Freezing one spin at a time: a lower bound for a C₁₃H₁₃ anion with one hexagon in the Hubbard model

The neutral parent is C₁₃H₁₃, with the SMILES [CH2]C=CC=CC=Cc1ccccc1. Its 13 carbons, numbered in that order, have one π orbital each, and the 13 bonds are 1–2–…–13 and 8–13. The Hamiltonian is H = −t Σ hᵢⱼ + U Σ nᵢ↑nᵢ↓, where hᵢⱼ = Σσ (c†ᵢσ cⱼσ + h.c.) hops along a bond. Here t = 1 and U = 3, so energies are in units of t.

We bound E₀, the lowest energy of this finite lattice model with 14 π electrons, from below using only 13×13 matrices.

Bounds are rounded outwards (lower ones down, upper ones up), unless marked “about”. Gaps and percentages come from the printed numbers.

The Hückel levels are ±2.158, ±1.835, ±1.500, ±1.146, ±1, ±0.640 and 0, so 14 free electrons close a shell below a gap of 0.640. Minimizing the one-body part and the interaction separately gives about −13.56. From above, the best determinant found, which breaks spin symmetry with |n↑ − n↓| up to 0.77, gives −5.557 and a matrix-product state of bond dimension 200 gives E₀ ≤ −7.158, a correlation energy of 1.601.

Every multiplet has a state with seven electrons of each spin. Write H = H↑ + H↓, where H↑ has the up spins' one-body terms and half of the interaction. The down electrons don't move in H↑ (a Falicov–Kimball model), so its minimum is found by freezing them on seven atoms, raising those by 1.5, and filling the lowest seven levels. H↓ has the same minimum. There are 1,716 patterns, in 1,044 symmetry classes, and all were bounded in interval arithmetic in 0.09 s. These are the lowest eight and the highest two. A bond is cut if just one of its ends holds a frozen electron.

frozen on | equivalent patterns | bonds cut | moving electrons there | energy ≥
{2, 4, 6, 8, 10, 11, 12} | 1 | 11 | 2.23 | −4.0667
{2, 4, 6, 8, 9, 10, 12} | 2 | 11 | 2.24 | −4.0559
{2, 4, 5, 6, 8, 10, 12} | 1 | 11 | 2.22 | −4.0350
{2, 3, 4, 6, 8, 10, 12} | 1 | 11 | 2.23 | −4.0243
{2, 4, 6, 7, 8, 10, 12} | 1 | 11 | 2.24 | −4.0126
{2, 4, 6, 8, 9, 11, 13} | 1 | 11 | 2.26 | −4.0049
{1, 2, 4, 6, 8, 10, 12} | 1 | 12 | 2.29 | −3.9644
{2, 4, 6, 9, 10, 11, 13} | 2 | 10 | 2.29 | −3.9566
{1, 2, 4, 5, 6, 7, 8} | 1 | 4 | 2.55 | −3.0004
{1, 2, 3, 4, 5, 6, 7} | 1 | 1 | 2.64 | −2.8919

With {2, 4, 6, 8, 10, 11, 12} frozen, the filled levels are −1.472, −1.206, −0.834, −0.500, −0.405, −0.066 and 0.418, and the next is 1.761. Before rounding, the filled levels add up to the table's first energy, so E₀ ≥ 2×(−4.0667) = −8.1334. That closes 85% of the distance from −13.56 to the upper bound and leaves 61% of the correlation energy.

Nothing yet makes the frozen and the moving electrons share one density, as the two spins do at Sᶻ = 0 in any multiplet. Adding Σ wᵢ(nᵢ↑ − nᵢ↓) to H↑ and subtracting it from H↓ leaves H unchanged, and keeps the halves mirror images. A moving electron now pays wᵢ and a frozen one −wᵢ. The table gives mean densities per spin and atom for the pattern above, each rounded on its own, and tuned values of w, with w₁ = 0.

equivalent atoms | frozen | moving | trial state | w
1 | 0 | 0.85 | 0.53 | 0
2 | 1 | 0.25 | 0.53 | −0.1
3 | 0 | 0.79 | 0.56 | −0.03
4 | 1 | 0.23 | 0.54 | −0.08
5 | 0 | 0.78 | 0.58 | −0.06
6 | 1 | 0.24 | 0.54 | −0.09
7 | 0 | 0.80 | 0.58 | −0.02
8 | 1 | 0.31 | 0.53 | −0.13
9, 13 | 0 | 0.78 | 0.53 | −0.08
10, 12 | 1 | 0.34 | 0.51 | −0.11
11 | 1 | 0.52 | 0.53 | −0.1

lowest patterns now | bonds cut | filled levels' sum ≥ | Σw over the pattern | energy ≥
{2, 3, 4, 7, 9, 11, 13} | 10 | −4.3467 | −0.49 | −3.8567
{3, 5, 7, 9, 10, 11, 13} | 10 | −4.3360 | −0.48 | −3.8560
{2, 4, 5, 7, 9, 11, 13} | 12 | −4.3754 | −0.52 | −3.8554
{1, 2, 3, 5, 7, 9, 12} | 9 | −4.2550 | −0.4 | −3.8550
{2, 4, 6, 7, 9, 11, 13} | 12 | −4.4044 | −0.55 | −3.8544
{3, 5, 7, 8, 9, 11, 13} | 9 | −4.3540 | −0.5 | −3.8540

So E₀ ≥ 2×(−3.8567) = −7.7134, and the gap shrinks by 43%, to 35% of the correlation energy. For other U and electron numbers N the same steps give:

U | N | a lowest pattern at w = 0 | bonds cut | E₀ ≥ | with tuned w | E₀ ≤ (determinant)
−4 | 14 | {1, 3, 5, 7, 9, 11, 13} | 13 | −36.789 | −36.448 | −34.091
0.5 | 14 | {2, 4, 6, 8, 10, 11, 12} | 11 | −14.865 | −14.763 | −14.663
2 | 14 | {2, 4, 6, 8, 10, 11, 12} | 11 | −10.524 | −10.185 | −8.986
4 | 14 | {2, 4, 6, 8, 10, 11, 12} | 11 | −6.037 | −5.601 | −2.938
8 | 14 | {2, 4, 6, 8, 10, 11, 12} | 11 | 0.611 | 0.949 | 3.762
16 | 14 | {2, 5, 7, 8, 9, 11, 13} | 9 | 10.478 | 10.746 | 13.077
3 | 12 | {1, 3, 5, 7, 9, 13} | 11 | −11.134 | −10.714 | −8.557
3 | 16 | {2, 5, 8, 9, 10, 11, 12, 13} | 5 | −3.100 | −2.627 | −0.630